Anticommutation bounds for the Kitaev–Heisenberg model on a 6-site fragment of the square lattice

With Pauli matrices X, Y, Z on 6 sites, H is the sum of
−XᵢXⱼ + YᵢYⱼ + ZᵢZⱼ on i–j = 1–2, 3–4
XᵢXⱼ − YᵢYⱼ + ZᵢZⱼ on i–j = 2–5, 3–6
XᵢXⱼ + YᵢYⱼ − ZᵢZⱼ on i–j = 2–3, 5–6
Bound its lowest eigenvalue E₀.

Bounds, including those on the stars' eigenvalues, are rounded outwards (lower ones down, upper ones up). Percentages come from the printed bounds.

The 18 terms alone give E₀ ≥ −18×1 = −18. If strings P anticommute in pairs, (Σ cP)² = Σ c². Split H into such groups, and add up their minima:
  −X₁X₂ ≥ −1
  Y₁Y₂ + Z₂Z₅ ≥ −√2
  Z₁Z₂ − Y₂Y₅ + X₂X₃ ≥ −√3
  −X₃X₄ + Z₃Z₆ + Y₂Y₃ ≥ −√3
  Y₃Y₄ + X₃X₆ − Z₂Z₃ ≥ −√3
  Z₃Z₄ ≥ −1
  X₂X₅ − Z₅Z₆ ≥ −√2
  −Y₃Y₆ + X₅X₆ ≥ −√2
  Y₅Y₆ ≥ −1
So E₀ ≥ −3×1 − 3×√2 − 3×√3 ≥ −12.439.

Halving some terms between two groups does better:
  −X₁X₂ − 0.5Y₂Y₅ − 0.5Z₂Z₃ ≥ −√1.5
  Y₁Y₂ + Z₂Z₅ + 0.5X₂X₃ ≥ −1.5
  Z₁Z₂ + X₂X₅ + 0.5Y₂Y₃ ≥ −1.5
  −X₃X₄ − 0.5Y₃Y₆ − 0.5Z₂Z₃ ≥ −√1.5
  Y₃Y₄ + Z₃Z₆ + 0.5X₂X₃ ≥ −1.5
  Z₃Z₄ + 0.5X₃X₆ + 0.5Y₂Y₃ ≥ −√1.5
  −0.5Y₂Y₅ − Z₅Z₆ ≥ −√1.25
  0.5X₃X₆ + Y₅Y₆ ≥ −√1.25
  −0.5Y₃Y₆ + X₅X₆ ≥ −√1.25
So E₀ ≥ −3×√1.5 − 3×1.5 − 3×√1.25 ≥ −11.529.

Or split H into stars, each with half of each of one site's bonds. Their lowest eigenvalues are at least −0.501 for {1,4}, −1.501 for {2,3} and −1.001 for {5,6}, so E₀ ≥ −6.006.

From above, take a stabilizer state with Y₂Y₅ = Y₃Y₆ = +1 and Y₁Y₂ = Y₃Y₄ = Y₂Y₃ = −1. Then Y₅Y₆ = Y₂Y₅·Y₃Y₆·Y₂Y₃ = −1. The other 12 terms average 0, as each anticommutes with one of these (X₁X₂ with Y₂Y₅, Z₁Z₂ with Y₂Y₅, X₃X₄ with Y₃Y₆, Z₃Z₄ with Y₃Y₆, X₂X₅ with Y₁Y₂, Z₂Z₅ with Y₁Y₂, X₃X₆ with Y₃Y₄, Z₃Z₆ with Y₃Y₄, …). So E₀ ≤ −6×1 = −6.

Diagonalization certifies −6.00001 ≤ E₀ ≤ −5.99999. Relative to that upper bound, the groups are 92% off, the stars 0.10% and the stabilizer state <0.001%. A moment bound minimizes ⟨H⟩ requiring only ⟨O†O⟩ ≥ 0, for O in the span of 1 and:
  the 18 single Paulis (27 moments after symmetry): no gain over −18
  the 18 terms, knowing only which anticommute (Lovász): E₀ ≥ −11.413, 90% off
  the terms, with their true products (57 moments): E₀ ≥ −6.00001, <0.001% off
  + all strings on a site or bond (99 moments): E₀ ≥ −6.00001, <0.001% off
  + products of touching terms (210 moments, 0.1 s): E₀ ≥ −6.00001, <0.001% off
  + products of any two terms (288 moments, 0.5 s): E₀ ≥ −6.00001, <0.001% off

Uncertified means of each type of term:
term | Lovász | last relaxation | a ground state
XX on 1–2, 3–4 | 0.761 | 0.333 | 0.409
YY on 1–2, 3–4 | −0.761 | −0.333 | −0.099
ZZ on 1–2, 3–4 | −0.761 | −0.333 | −0.492
XX on 2–5, 3–6 | −0.526 | −0.333 | −0.409
YY on 2–5, 3–6 | 0.526 | 0.333 | 0.099
ZZ on 2–5, 3–6 | −0.526 | −0.333 | −0.492
XX on 2–3, 5–6 | −0.615 | −0.333 | −0.409
YY on 2–3, 5–6 | −0.615 | −0.333 | −0.099
ZZ on 2–3, 5–6 | 0.615 | 0.333 | 0.492